Three qubits on a triangle with XX coupling, and one mode with longitudinal coupling

With Pauli matrices X, Y, Z and an untruncated oscillator a, in units of a's quantum,
H = Z₁ + Z₂ + Z₃ − 0.5(X₁X₂ + X₁X₃ + X₂X₃) + a†a + 0.6Z₂(a + a†).
Bound the ground energy E from below, by sums of squares and by constraints on the ground state's moments.

Bounds are rounded outwards (lower ones down, upper ones up). Gaps and percentages come from the printed numbers.

H is real and commutes with Z₁Z₂Z₃ and the relabelling (3 → 1, 1 → 3). A Ritz state with up to 8 quanta gives E ≤ −3.55213621, which is S ≈ 0.320 below the uncoupled level at −3.232. Dropping the square A†A with A = 0.6Z₂ + a leaves −0.36 + Z₁ + Z₂ + Z₃ − 0.5(X₁X₂ + X₁X₃ + X₂X₃), so E ≥ −3.5921, a gap of 0.12 S.

Any other squares A†A may be dropped too, if what remains acts on the qubits alone. Letting A combine a, a† and qubit operators of the same symmetry gives −3.5534, closing 97% of that gap. Further terms in A, the best pair first, with the runners-up in brackets:
Z₁Z₃a and Z₁Z₃a†: −3.552186, 99.9% closed (in their place, the pair with Z₂a would reach about −3.552186 and that with Y₁Z₂Y₃a −3.553309).

Allowing every A that is linear in the oscillator is the same as minimizing ⟨H⟩ over moments of degree 2 with all ⟨A†A⟩ ≥ 0, and gives −3.5521382. An eigenstate also has ⟨[H, O]⟩ = 0.
A ground state has ⟨O†[H, O]⟩ ≥ 0 as well, since O cannot lower its energy. One case limits the fourth moment:
O = a²: ⟨1.2Z₂a†²a + 2a†²a²⟩ ≤ 0.

In the table O runs over the products whose commutator fits the degree, and ⟨Oᵢ†[H, Oⱼ]⟩ is a positive matrix. A row keeps the bound from a subset of its constraints if that came out higher.
constraints | moments | lower bound | gap/S | time
degree 2: squares | 67 | −3.5521382 | 6.2e-6 | 20 ms
and [H, O] | 67 | −3.55213651 | 9.4e-7 | 30 ms
and O†[H, O] | 67 | −3.55213647* | 8.1e-7 | 0.3 s
degree 4: squares alone | 161 | −3.5521382 | 6.2e-6 | 0.1 s
and O†[H, O] for O = a² | 161 | −3.55213633 | 3.8e-7 | 0.1 s
and [H, O] | 161 | −3.55213624 | 9.4e-8 | 0.1 s
and O†[H, O] | 161 | −3.55213624* | 9.4e-8 | 3 s
*Proved, but the solver was too inaccurate to tell whether these constraints give more.
Squares of degree 4 alone gain nothing, as their quartic terms cannot cancel. The solver's residuals are bounded with the ground state's ‖aᵏψ‖ ≤ 0.6ᵏ, which follows from taking those powers for O. Maximizing ⟨H⟩ under the last row's constraints gives E ≤ −3.5521359 with no trial state.

With ⟨H⟩ held below the Ritz bound, the sixth row encloses these moments of the equal mixture of ground states:
moment | first row's optimum (uncertified) | proved
⟨Z₁⟩ | −0.930 | [−0.9303, −0.9302]
⟨Z₂⟩ | −0.943 | [−0.9435, −0.9434]
⟨X₁X₂⟩ | 0.260 | [0.2601, 0.2602]
⟨X₁X₃⟩ | 0.309 | [0.3090, 0.3091]
⟨Z₂a⟩ | −0.546 | [−0.5462, −0.5461]
⟨a²⟩ | 0.328 | [0.3276, 0.3277]
⟨a†a⟩ | 0.322 | [0.3218, 0.3219]